Bounds on the magnetization curve of the mixed-spin (1, 1/2) Heisenberg antiferromagnet on a bond-depleted body-centred cubic lattice, J = (1, 1, 1, 1)

Spins 1 (A sites) and 1/2 (B and C sites) sit on an infinite body-centred cubic lattice with 9/20 of its bonds removed. Its 3D cell has five sites (A1, A2, B1, B2, C), and B2(−1,0,0) is B2 shifted by (−1,0,0) cells. Each cell's eleven bonds form four symmetry classes:
class 1, J₁ = 1: A1–B2, A1–B2(−1,0,0), A1–B2(0,1,0), A2–B1, A2–B1(1,0,0), A2–B1(0,−1,0) (making sheets)
class 2, J₂ = 1: A1–C, A2–C(1,1,2) (making three-site paths)
class 3, J₃ = 1: A1–B1, A2–B2 (making dimers)
class 4, J₄ = 1: B1–B2(0,1,1) (making dimers)
H = Σ J Sᵢ·Sⱼ − h Σ Sᶻᵢ counts each bond once, with ħ = 1. Bound the ground-state energy per site e at every h ≥ 0, and the field h* at which all spins become polarized.

Decimal bounds and ranges are rounded outwards (lower ends down, upper ends up). Gaps come from the rounded bounds.

Let c₁, c₂, c₃, c₄ be the mean of ⟨S·S⟩ over each class, and m that of ⟨Sᶻ⟩, which by site letter is m = (2/5)m(A) + (2/5)m(B) + (1/5)m(C). Then e = (6/5)c₁ + (2/5)c₂ + (2/5)c₃ + (1/5)c₄ − hm. A piece with total spin T has Tᶻ ≤ T, so any rising line under its levels, plotted against T, is an operator inequality in Tᶻ. Averaged over the piece's symmetry copies, it holds for these means in any state. S₁, S₂, … are a piece's spins as listed, and a sum of spins shares its letter with its quantum number.

The bond B2–A1 has levels −1, 1/2 at T = 1/2, 3/2, so c₁ ≥ max[−1, (3/2)m(A) + (3/2)m(B) − 7/4].
The bond C–A1 likewise gives c₂ ≥ max[−1, (3/2)m(A) + (3/2)m(C) − 7/4].
The bond B1–A1 likewise gives c₃ ≥ max[−1, (3/2)m(A) + (3/2)m(B) − 7/4].
The bond B1–B2(0,1,1) has levels −3/4, 1/4 at T = 0, 1, so c₄ ≥ max[−3/4, 2m(B) − 3/4].
(a) On the four-arm star {B1, A1, A2, A2(−1,0,0), A2(0,1,0)}, K = S₂+S₃+S₄+S₅ and T = S₁+K give S₁·K = (1/2)T(T+1) − (1/2)K(K+1) − 3/8. Its lowest level for each T is −1, −3/2, −2, −5/2, 2 at T = 1/2, 3/2, 5/2, 7/2, 9/2, and Tᶻ averages to 4m(A) + m(B). So
  3c₁ + c₃ ≥ max[−5/2, 18m(A) + (9/2)m(B) − 73/4].
(b) On the two-arm star {A1, B2, C}, K = S₂+S₃ and T = S₁+K give S₁·K = (1/2)T(T+1) − (1/2)K(K+1) − 1. Its lowest level for each T is −2, −1, 1 at T = 0, 1, 2, and Tᶻ averages to m(A) + m(B) + m(C). So
  c₁ + c₂ ≥ max[−2, m(A) + m(B) + m(C) − 2, 2m(A) + 2m(B) + 2m(C) − 3].
(c) On the five-arm star {B1, B2(0,1,1), A1, A2, A2(−1,0,0), A2(0,1,0)}, K = S₂+…+S₆ and T = S₁+K give S₁·K = (1/2)T(T+1) − (1/2)K(K+1) − 3/8. Its lowest level for each T is −3/4, −5/4, −7/4, −9/4, −11/4, 9/4 at T = 0, 1, 2, 3, 4, 5, and Tᶻ averages to 4m(A) + 2m(B). So
  3c₁ + c₃ + c₄ ≥ max[−11/4, 20m(A) + 10m(B) − 91/4].
(d) On the square {B1, B2, A1, A2} (opposite corners first), K = S₁+S₂, L = S₃+S₄ and T = K+L give K·L = (1/2)T(T+1) − (1/2)L(L+1) − (1/2)K(K+1). Its lowest level for each T is −2, −3, −1, 2 at T = 0, 1, 2, 3, and Tᶻ averages to 2m(A) + 2m(B). So
  2c₁ + 2c₃ ≥ max[−3, 4m(A) + 4m(B) − 5, 6m(A) + 6m(B) − 7].

Minimizing e under these, with c₁ ≤ 1/2, c₂ ≤ 1/2, c₃ ≤ 1/2, c₄ ≤ 1/4, |m(A)| ≤ 1, |m(B)| ≤ 1/2 and |m(C)| ≤ 1/2, gives a broken line:
h | optimal c₁, c₂, c₃, c₄ | optimal m(A), m(B), m(C) | e ≥
0 to 2 | −1/2, −1, −1, −1/4 | 1/4, 1/4, 0 | −29/20 − (1/5)h
2 to 88/23 | −17/28, −11/28, −31/84, −47/84 | 2/3, 2/21, 5/21 | −481/420 − (37/105)h
88/23 to 37/6 | −43/76, 11/76, −27/76, −53/76 | 29/38, 1/38, 1/2 | −343/380 − (79/190)h
37/6 to 43/6 | −1/4, 1/4, −1/4, −5/12 | 5/6, 1/6, 1/2 | −23/60 − (1/2)h
above 43/6 | 1/2, 1/2, 1/2, 1/4 | 1, 1/2, 1/2 | 21/20 − (7/10)h
As e is concave in h, and its slope is at least −7/10, only the corners need proof, each by a positive combination of the inequalities:
  h = 0: e = (2/5)c₂ + (1/5)(3c₁ + c₃) + (1/5)(3c₁ + c₃ + c₄) ≥ −2/5 − 1/2 − 11/20 = −29/20
  h = 2: e = (2/5)(c₁ + c₂ − m(A) − m(B) − m(C)) + (1/5)(3c₁ + c₃ + c₄) + (1/5)(c₁ + c₃ − 2m(A) − 2m(B)) ≥ −4/5 − 11/20 − 1/2 = −37/20
  h = 88/23: e = (2/23)(2c₁ − 3m(A) − 3m(B)) + (4/115)(2c₂ − 3m(A) − 3m(C)) + (6/115)(c₄ − 2m(B)) + (38/115)(c₁ + c₂ − 2m(A) − 2m(B) − 2m(C)) + (17/115)(3c₁ + c₃ + c₄) + (29/115)(c₁ + c₃ − 2m(A) − 2m(B)) ≥ −7/23 − 14/115 − 9/230 − 114/115 − 187/460 − 29/46 = −1147/460
  h = 37/6: e = (17/30)(−m(C)) + (1/3)(2c₁ − 3m(A) − 3m(B)) + (2/15)(2c₂ − 3m(A) − 3m(C)) + (1/5)(c₄ − 2m(B)) + (2/15)(c₁ + c₂ − 2m(A) − 2m(B) − 2m(C)) + (2/5)(c₁ + c₃ − 2m(A) − 2m(B)) ≥ −17/60 − 7/6 − 7/15 − 3/20 − 2/5 − 1 = −52/15
  h = 43/6: e = (23/30)(−m(C)) + (8/15)(2c₁ − 3m(A) − 3m(B)) + (2/15)(2c₂ − 3m(A) − 3m(C)) + (1/5)(2c₃ − 3m(A) − 3m(B)) + (1/5)(c₄ − 2m(B)) + (2/15)(c₁ + c₂ − 2m(A) − 2m(B) − 2m(C)) ≥ −23/60 − 28/15 − 7/15 − 7/10 − 3/20 − 2/5 = −119/30

Trial states give upper bounds. In the cone state the spins have azimuth 0° at A1, 0° at A2, 180° at B1, 180° at B2, 180° at C, advancing by 0°, 0° and 180° per cell along the axes, and one polar angle θ. So e ≤ −(21/20) sin²θ + (21/20) cos²θ − (7/10)h cos θ, which is least at cos θ = (1/6)h, up to 1.
State 1 has all spins up: c₁ = 1/2, c₂ = 1/2, c₃ = 1/2, c₄ = 1/4 and m = 7/10, so e ≤ 21/20 − (7/10)h.

The pieces are added one at a time below. Gaps are relative to 1.050, the size of the trial energy at h = 0. The last column is what the inequalities allow once e is at most the trial energy, before that is rounded.
h | e ≥ from bonds | with (a) | with (b) | with (c) | with (d) | e ≤ | gap | m over its saturated value
0 | −2.150 | −1.550 | −1.550 | −1.450 | −1.450 | −1.050 (cone) | 38% | ≤ 0.54
2 | −2.550 | −2.050 | −2.000 | −1.900 | −1.850 | −1.283 (cone) | 54% | ≤ 0.75
4 | −3.150 | −2.800 | −2.700 | −2.614 | −2.566 | −1.983 (cone) | 56% | 0.19 to 0.90
6 | −3.750 | −3.600 | −3.500 | −3.469 | −3.398 | −3.150 (state 1) | 24% | 0.46 to 1.00

Above h = 43/6 the lower bound equals the polarized state's energy, so h* ≤ 43/6. The cone is lower than that state up to h = 6. Small tilts εu, with u = −2, −2, 4, 4, 1 on A1, A2, B1, B2, C and reversed with each step along the third axis, do better. As Σ(uᵢ − uⱼ)² is 216, 18, 72 and 64 by class, they change a cell's energy by ε²/2 times hΣSᵢuᵢ² − ΣJSᵢSⱼ(uᵢ − uⱼ)² = (49/2)h − 169, which is negative for h < 338/49. So 6.897 ≤ h* ≤ 7.167.